Bounds on the pair-binding energy of an open sawtooth chain of 5 triangles in the attractive Hubbard model

The 11 sites have one orbital each, and the 15 bonds are 1–2–3–4–5–6, 1–7, 2–7, 2–8, 3–8, 3–9, 4–9, 4–10, 5–10, 5–11 and 6–11. The Hamiltonian is H = −t Σ hᵢⱼ + U Σ nᵢ↑nᵢ↓, where hᵢⱼ = Σσ (c†ᵢσ cⱼσ + h.c.) hops along a bond. Here t = −1 and U = −4, so energies are in units of |t|.

E(N) is the lowest energy of this finite lattice model with N electrons and any spin. We bound Δ = E(6) + E(4) − 2E(5).

Bounds are rounded outwards (lower ones down, upper ones up). Differences and percentages come from the printed numbers.

The one-electron levels are −1.872, −1.594, −1.370, −1.265, −1 (twice), 0.201, 0.797, 1.631, 2.446 and 3.027, so five free electrons leave an open shell, with one in the orbital at −1.370. Site by site, the frontier orbital is (0.16, −0.37, −0.28, 0.28, 0.37, −0.16, 0.16, 0.48, 0, −0.48, −0.16) at −1.370.

energy | N = 4 | N = 5 | N = 6 | second difference
free electrons | −6.932 | −8.302 | −9.672 | 0.000
least interaction energy | −8 | −8 | −12 | −4
best determinant found (upper bounds) | −11.014 | −12.816 | −16.214 | −1.596
Lanczos vector (upper bounds) | −11.595 | −13.424 | −17.050 | −1.797

The Lanczos vectors have spins 0, 1/2 and 0. To prove Δ < 0, a lower bound on E(5) must exceed the mean of its neighbours' upper bounds, −14.3225. For each N we minimize ⟨H⟩ over moments for which ⟨A†B⟩ is a positive semidefinite matrix and ⟨A†(Σnᵢ − N)⟩ = 0, averaging over the eight permutations of the sites that preserve H, and verify the dual solution in interval arithmetic. For N = 5 every multiplet has a member with total Sᶻ = ½, so that is fixed too. Rung 0 draws A and B from 1, cᵢσ, nᵢ, nᵢ↑nᵢ↓, cᵢ↑cᵢ↓ and the spins Sᵢ, and each later rung adds a family, all together with adjoints, spin-rotated images and i ↔ j.

rung | added | most moments | seconds | E(4) ≥ | E(5) ≥ | E(6) ≥ | Δ ≥ | Δ ≤
0 | – | 273 | 0.2 | −14.932 | −16.303 | −21.673 | −9.757 | 3.961
1 | nᵢ↓cᵢ↑ on the 11 sites | 389 | 0.3 | −12.234 | −14.530 | −17.929 | −3.315 | 0.415
2 | c†ⱼ↓cᵢ↑cᵢ↓ on the 15 bonds | 977 | 1.3 | −12.093 | −14.238 | −17.742 | −2.987 | −0.169
3 | nᵢcⱼ↑ on the 15 bonds | 1899 | 5.9 | −11.681 | −13.638 | −17.216 | −2.049 | −1.369
4 | c†ᵢσ cⱼσ′ and cᵢσ cⱼσ′ on the 15 bonds | 2708 | 14 | −11.679 | −13.630 | −17.210 | −2.041 | −1.385
5 | c†ₖ↓cᵢ↑cᵢ↓ on the 16 pairs i, k two bonds apart | 3952 | 26 | −11.654 | −13.595 | −17.172 | −1.978 | −1.455

Rung 2 is the first to prove Δ < 0, so no chemical potential makes N = 5 the ground state. Moving one electron between two separate copies that hold 5 each lowers their total energy by 1.455 to 1.978. The last brackets on the three energies are 0.059, 0.171 and 0.122 wide, which makes that on Δ 0.523 wide, or 29% of the trial states' |Δ|.

Rung 4 gives these bounds when it is told less about the sector. With only the mean number fixed, it admits an equal mixture of 4 and 6 electrons, so no list of operators could prove Δ < 0.

rung 4 with | E(4) ≥ | E(5) ≥ | E(6) ≥ | Δ ≥ | Δ ≤
no condition on Sᶻ | −11.679 | −14.473 | −17.210 | −2.041 | 0.301
only ⟨Σnᵢ⟩ = N | −11.679 | −14.473 | −17.210 | −2.041 | 0.301

These are some of the last rung's uncertified moments, with the symmetry-averaged trial states' in brackets.

moment | N = 4 | N = 5 | N = 6
⟨n₁⟩ | 0.081 (0.079) | 0.114 (0.108) | 0.146 (0.140)
⟨n₂⟩ | 0.817 (0.869) | 0.976 (1.131) | 1.151 (1.214)
⟨n₃⟩ | 0.772 (0.737) | 0.907 (0.856) | 0.947 (0.922)
⟨n₈⟩ | 0.156 (0.148) | 0.261 (0.229) | 0.440 (0.441)
⟨n₉⟩ | 0.188 (0.177) | 0.257 (0.137) | 0.338 (0.286)
Σ⟨nᵢ↑nᵢ↓⟩ | 1.521 (1.521) | 1.619 (1.579) | 2.302 (2.290)

Around other electron numbers, rung 3 gives:

N | E(N) ≥ | E(N) ≤ | Δ ≥ | trial Δ | Δ ≤
2 | −5.914 | −5.906 | – | – | –
3 | −7.872 | −7.776 | −2.043 | −1.949 | −1.757
4 | −11.681 | −11.595 | 1.680 | 1.990 | 2.162
5 | −13.638 | −13.424 | −2.049 | −1.797 | −1.369
6 | −17.216 | −17.050 | 1.323 | 1.835 | 2.167
7 | −19.139 | −18.841 | −2.037 | −1.708 | −1.112
8 | −22.503 | −22.340 | 1.232 | 2.009 | 2.335
9 | −24.309 | −23.830 | – | – | –